Moment hierarchy for a compass–Heisenberg-type model on the triangle-decorated simple cubic lattice, K = (1, 1, 1), J = 0.3

Spins 1/2 with Pauli matrices σ = (X, Y, Z) sit on the infinite simple cubic lattice with an extra site joined to both ends of every bond. Its 3D cell has four sites (A, B1 to B3), and A(1,0,0) is A shifted by (1,0,0) cells. Each cell's nine bonds form three symmetry classes:
class 1, K₁ = 1: x-bonds A–A(1,0,0), A–A(0,1,0), A–A(0,0,1) (original bonds, making a connected net)
class 2, K₂ = 1: y-bonds A–B1(0,0,−1), A–B2, A–B3 (making three-arm stars)
class 3, K₃ = 1: x-bonds A–B1, A–B2(1,0,0), A–B3(0,1,0) (making three-arm stars)
H = Σ K σᵞᵢσᵞⱼ + J Σ σᵢ·σⱼ counts each bond once, with J = 0.3. Here γ is the bond's own axis. Bound the ground-state energy per site, e.

Bounds and proved ranges are rounded outwards (lower ends down, upper ends up). Gaps and percentages come from the printed numbers.

Let k₁, k₂, k₃ be the means of ⟨σᵞσᵞ⟩ over each class and c₁, c₂, c₃ those of ⟨σ·σ⟩ over each class. Then e = 0.75 k₁ + 0.75 k₂ + 0.75 k₃ + 0.225 c₁ + 0.225 c₂ + 0.225 c₃. One bond is diagonal in Bell states, with levels −1.9, −0.7, 1.3, 1.3. Term by term, e ≥ −(9/4) × 1.9 = −4.2750.

Any state bounds e from above. These repeat a unit along the given cell vectors, perhaps with commuting or disjoint gates on top, so that interval arithmetic can evaluate them on the infinite lattice.
optimized unit | repeated by | e ≤
eight unentangled spins | (1,1,0) (1,0,1) (0,1,1) | −1.725 + 10⁻⁶
eight spins with 18 commuting gates exp(−iθSᶻSᶻ), one a bond, in local axes | (1,1,0) (1,0,1) (0,1,1) | −1.7756
one 16-site cluster | (1,0,1) (1,0,−1) (0,2,0) | −1.7623
one 16-site cluster joined by three 4-site gates | (1,0,1) (1,0,−1) (0,2,0) | −1.7772

The matrix ⟨P†Q⟩ over any list of operators is positive semidefinite in every state. A ground state averaged over symmetries keeps its energy, so entries can be equated under translations and 6 point operations, and many vanish or coincide by spin symmetries and time reversal. Optimizing over the remaining entries, or moments, is a semidefinite program, whose dual certificate is verified in interval arithmetic. Lists are centred on A and B1, with 1 included, and reach is the sum of an operator's sites' distances from the centre, in bonds. For example, with A, A(1,0,0), B2, B1 as sites 0 to 3, the matrix's real part includes
P \ Q | X₀ | X₁ | X₂ | iZ₀Y₂ | iZ₀Y₃
X₀ | 1 | k₁ | ⟨X₀X₂⟩ | k₂ | ⟨Y₀Y₃⟩
X₁ | k₁ | 1 | ⟨X₁X₂⟩ | 0 | 0
X₂ | ⟨X₀X₂⟩ | ⟨X₁X₂⟩ | 1 | −⟨Z₀Z₂⟩ | 0
iZ₀Y₂ | k₂ | 0 | −⟨Z₀Z₂⟩ | 1 | ⟨Y₂Y₃⟩
iZ₀Y₃ | ⟨Y₀Y₃⟩ | 0 | 0 | ⟨Y₂Y₃⟩ | 1

rung | operators added (how many at each centre) | moments | e ≥ | relative gap to −1.7772 | seconds
1 | X, Y, Z to reach 1 (39+9); H's own bond strings to reach 1 (36+6) | 48 | −1.8383 | 3.4% | <0.1
2 | X, Y, Z to reach 2 (183+69); H's own bond strings to reach 2 (54+9) | 483 | −1.8351 | 3.3% | 0.3
3 | other Pauli strings on bonds to reach 2 (108+18) | 669 | −1.7961 | 1.1% | 0.7
4 | X, Y, Z to reach 3 (531+285) | 1470 | −1.7933 | 0.91% | 4

Starting from rung 3's −1.7961, each group of operators is either dropped or extended by one shell, and the extensions' gains were used to choose rung 4:
operators | e ≥ if dropped | next reach (how many) | moments | e ≥ if extended
X, Y, Z | −1.8351 | 3 (531+285) | 1470 | −1.7933
H's own bond strings | −1.7961 | 3 (234+69) | 2646 | −1.7961
other Pauli strings on bonds | −1.8351 | not run | – | –
Of the extensions that were run, that of X, Y, Z gains most, 0.0028 or 15% of that rung's gap.

Rung 4 raises the −4.2750 found by hand to −1.7933, with a separate certificate that isn't printed. So −1.7933 ≤ e ≤ −1.7772, which is 0.0522 to 0.0683 below the unentangled state's −1.725. Minimizing and maximizing a mean under rung 3 and e ≤ −1.7772 bounds it too.
symmetry-averaged mean | rung 4, uncertified | best trial state | proved range
k₁ | −0.932 | −0.961 | −0.985 to −0.825
k₂ | −0.141 | −0.095 | −0.277 to −0.048
k₃ | −0.943 | −0.974 | not run
c₁ | −0.998 | −1.003 | not run
c₂ | 0.860 | 0.965 | not run
c₃ | −1.115 | −1.096 | −1.275 to −0.925

At other values of J, rung 3 and a state with commuting gates, its repeating unit and angles chosen afresh for each row, give these bounds, beside some of the rung's uncertified means:
J | e ≥ | e ≤ | relative gap | c₁ | c₂ | c₃
−0.3 | −1.3641 | −1.3527 | 0.84% | −0.79 | 0.94 | −0.72
−0.1 | −1.4741 | −1.4685 | 0.38% | −0.93 | 0.96 | −0.90
0.1 | −1.6205 | −1.6122 | 0.51% | −0.99 | 0.94 | −1.03
0.5 | −2.0047 | −1.9530 | 2.6% | −0.92 | 0.56 | −1.19
0.7 | −2.2703 | −2.1408 | 6.0% | −0.72 | −0.07 | −1.21
1.1 | −2.9443 | −2.5685 | 15% | −0.48 | −0.75 | −1.15